A sum of squares for an Anderson impurity model on a star with four arms

The operator cᵢσ removes an electron of spin σ, with nᵢσ = c†ᵢσcᵢσ and nᵢ = nᵢ↑ + nᵢ↓. Summing over both spins, over all sites and over the bonds 1–2, 1–3, 1–4, 1–5, H = −Σ t(c†ᵢσcⱼσ + h.c.) + Σ U nᵢ↑nᵢ↓ + Σ ε nᵢ. There are N particles. Enclose the lowest eigenvalue E₀ for
  (a) t = 1; U = 8 on site 1 and 0 elsewhere; ε = −6 on site 1 and 0 elsewhere; N = 2
  (b) t = 3; U = 2 on site 1 and 0 elsewhere; ε = −3 on site 1 and 0 elsewhere; N = 4

Bounds are rounded outwards (lower ones down, upper ones up). Unless stated otherwise, percentages come from the rounded numbers as printed.

(a) The aim is to write the energy as a constant plus squares A†A, whose means cannot be negative. H is unchanged by complex conjugation, ↑ ↔ ↓ and the site permutations (2 3 4 5) and (2 3). Average the ground state over the group that these generate, and write ≃ between operators that then have equal means. Then H ≃ −12n₁↑ − 16c†₁↑c₂↑ + 8n₁↑n₁↓. Take
  A₁ = 3c₁↑ − 9c₄↑ − 3c₅↑ + 4n₁↓c₁↑
    A₁†A₁ = 9n₁↑ + 81n₄↑ + 9n₅↑ + 40n₁↑n₁↓ − (27c†₁↑c₄↑ + 9c†₁↑c₅↑ − 27c†₄↑c₅↑ + 36n₁↓c†₁↑c₄↑ + 12n₁↓c†₁↑c₅↑ + h.c.) ≃ 9n₁↑ + 90n₂↑ − 72c†₁↑c₂↑ + 54c†₂↑c₃↑ + 40n₁↑n₁↓ − 96n₁↑c†₁↓c₂↓
  A₂ = 14c†₁↑ + 3c†₂↑ + 3c†₃↑ + 3c†₄↑ + 3c†₅↑ − 8n₁↓c†₁↑
    A₂†A₂ = 232 − 196n₁↑ − 160n₁↓ − 9n₂↑ − 9n₃↑ − 9n₄↑ − 9n₅↑ + 160n₁↑n₁↓ − (42c†₁↑c₂↑ + 42c†₁↑c₃↑ + 42c†₁↑c₄↑ + 42c†₁↑c₅↑ + 9c†₂↑c₃↑ + 9c†₂↑c₄↑ + 9c†₂↑c₅↑ + 9c†₃↑c₄↑ + 9c†₃↑c₅↑ + 9c†₄↑c₅↑ − 24n₁↓c†₁↑c₂↑ − 24n₁↓c†₁↑c₃↑ − 24n₁↓c†₁↑c₄↑ − 24n₁↓c†₁↑c₅↑ + h.c.) ≃ 232 − 356n₁↑ − 36n₂↑ − 336c†₁↑c₂↑ − 108c†₂↑c₃↑ + 160n₁↑n₁↓ + 192n₁↑c†₁↓c₂↓
  (Σn − 2) ≃ −2 + 2n₁↑ + 8n₂↑, whose mean is 0
Let W = 2A₁†A₁ + A₂†A₂ − 18(Σn − 2), and compare it with the energy term by term:
operator | coefficient in W | in 30H
c†₁↑c₂↑ | 2·(−72) − 336 = −480 | −480
n₁↑n₁↓ | 2·40 + 160 = 240 | 240
n₁↑ | 2·9 − 356 − 18·2 = −374 | −360
n₂↑ | 2·90 − 36 − 18·8 = 0 | 0
c†₂↑c₃↑ | 2·54 − 108 = 0 | 0
n₁↑c†₁↓c₂↓ | 2·(−96) + 192 = 0 | 0
1 | 232 − 18·(−2) = 268 | 0
So 30H ≃ W − 268 + 14n₁↑. As ⟨W⟩ ≥ 0 and products of n's have means in [0, 1] and the other terms in [−½, ½], E₀ ≥ −134/15 ≥ −8.9334.

For an upper bound, fill the orbital (3, 1, 1, 1, 1) with both spins. Then γᵢⱼ = ⟨c†ᵢcⱼ⟩ for one spin is the sum of vᵢvⱼ/|v|² over the orbitals v, so γ₁₁ = 9/13, γ₂₂ = γ₃₃ = γ₄₄ = γ₅₅ = 1/13, γ₁₂ = γ₁₃ = γ₁₄ = γ₁₅ = 3/13. By Wick's theorem, ⟨nᵢnⱼ⟩ = γᵢᵢγⱼⱼ − γᵢⱼ², without the last term for opposite spins, so ⟨n₁↑n₁↓⟩ = 81/169. This gives −16·(3/13) = −48/13 from the hopping, 8·(81/169) = 648/169 from the interaction and −12·(9/13) = −108/13 from the site terms. So ⟨H⟩ = −1380/169 ≤ −8.1656.

Hence −8.9334 ≤ E₀ ≤ −8.1656, a gap of 21% of the energy that the trial state gains by hopping (3.692). Numerically (uncertified) E₀ ≈ −8.6468, so the upper bound has 63% of the slack. Of the unrounded lower bound's slack in the ground state, in shares rounded to add up, the squares in turn hold under 1%, 4%, and the leftover terms 96%.

(b) Average as before. Then H ≃ −6n₁↑ − 48c†₁↑c₂↑ + 2n₁↑n₁↓. Take
  A₁ = 9c₁↑ − 6c₂↑ − 6c₃↑ − 7c₄↑ − 6c₅↑ + n₁↓c₁↑
    A₁†A₁ = 81n₁↑ + 36n₂↑ + 36n₃↑ + 49n₄↑ + 36n₅↑ + 19n₁↑n₁↓ − (54c†₁↑c₂↑ + 54c†₁↑c₃↑ + 63c†₁↑c₄↑ + 54c†₁↑c₅↑ − 36c†₂↑c₃↑ − 42c†₂↑c₄↑ − 36c†₂↑c₅↑ − 42c†₃↑c₄↑ − 36c†₃↑c₅↑ − 42c†₄↑c₅↑ + 6n₁↓c†₁↑c₂↑ + 6n₁↓c†₁↑c₃↑ + 7n₁↓c†₁↑c₄↑ + 6n₁↓c†₁↑c₅↑ + h.c.) ≃ 81n₁↑ + 157n₂↑ − 450c†₁↑c₂↑ + 468c†₂↑c₃↑ + 19n₁↑n₁↓ − 50n₁↑c†₁↓c₂↓
  A₂ = 14c†₁↑ + 6c†₂↑ + 7c†₃↑ + 6c†₄↑ + 6c†₅↑ − n₁↓c†₁↑
    A₂†A₂ = 353 − 196n₁↑ − 27n₁↓ − 36n₂↑ − 49n₃↑ − 36n₄↑ − 36n₅↑ + 27n₁↑n₁↓ − (84c†₁↑c₂↑ + 98c†₁↑c₃↑ + 84c†₁↑c₄↑ + 84c†₁↑c₅↑ + 42c†₂↑c₃↑ + 36c†₂↑c₄↑ + 36c†₂↑c₅↑ + 42c†₃↑c₄↑ + 42c†₃↑c₅↑ + 36c†₄↑c₅↑ − 6n₁↓c†₁↑c₂↑ − 7n₁↓c†₁↑c₃↑ − 6n₁↓c†₁↑c₄↑ − 6n₁↓c†₁↑c₅↑ + h.c.) ≃ 353 − 223n₁↑ − 157n₂↑ − 700c†₁↑c₂↑ − 468c†₂↑c₃↑ + 27n₁↑n₁↓ + 50n₁↑c†₁↓c₂↓
Let W = A₁†A₁ + A₂†A₂:
operator | in W | in 24H
c†₁↑c₂↑ | −450 − 700 = −1150 | −1152
n₁↑n₁↓ | 19 + 27 = 46 | 48
n₁↑ | 81 − 223 = −142 | −144
n₂↑ | 157 − 157 = 0 | 0
c†₂↑c₃↑ | 468 − 468 = 0 | 0
n₁↑c†₁↓c₂↓ | −50 + 50 = 0 | 0
1 | 353 | 0
So 24H ≃ W − 353 − 2n₁↑ − 2c†₁↑c₂↑ + 2n₁↑n₁↓. Thus E₀ ≥ (−353 − 2 − 1)/24 = −89/6 ≥ −14.8334.

For an upper bound, fill the orthogonal orbitals (0, 1, −2, 3, −2) and (2, 1, 1, 1, 1) with both spins. Then γ₁₁ = 1/2, γ₂₂ = 13/72, γ₃₃ = γ₅₅ = 25/72, γ₄₄ = 5/8, γ₁₂ = γ₁₃ = γ₁₄ = γ₁₅ = 1/4. By Wick's theorem, ⟨n₁↑n₁↓⟩ = 1/4. This gives −48·(1/4) = −12 from the hopping, 2·(1/4) = 1/2 from the interaction and −6·(1/2) = −3 from the site terms. So ⟨H⟩ = −29/2 = −14.5.

Hence −14.8334 ≤ E₀ ≤ −14.5, a gap of 2.8% of the energy that the trial state gains by hopping (12). Numerically E₀ ≈ −14.6628, so the lower bound has 51% of the slack. The squares hold 25%, 26%, and the leftover terms 49%.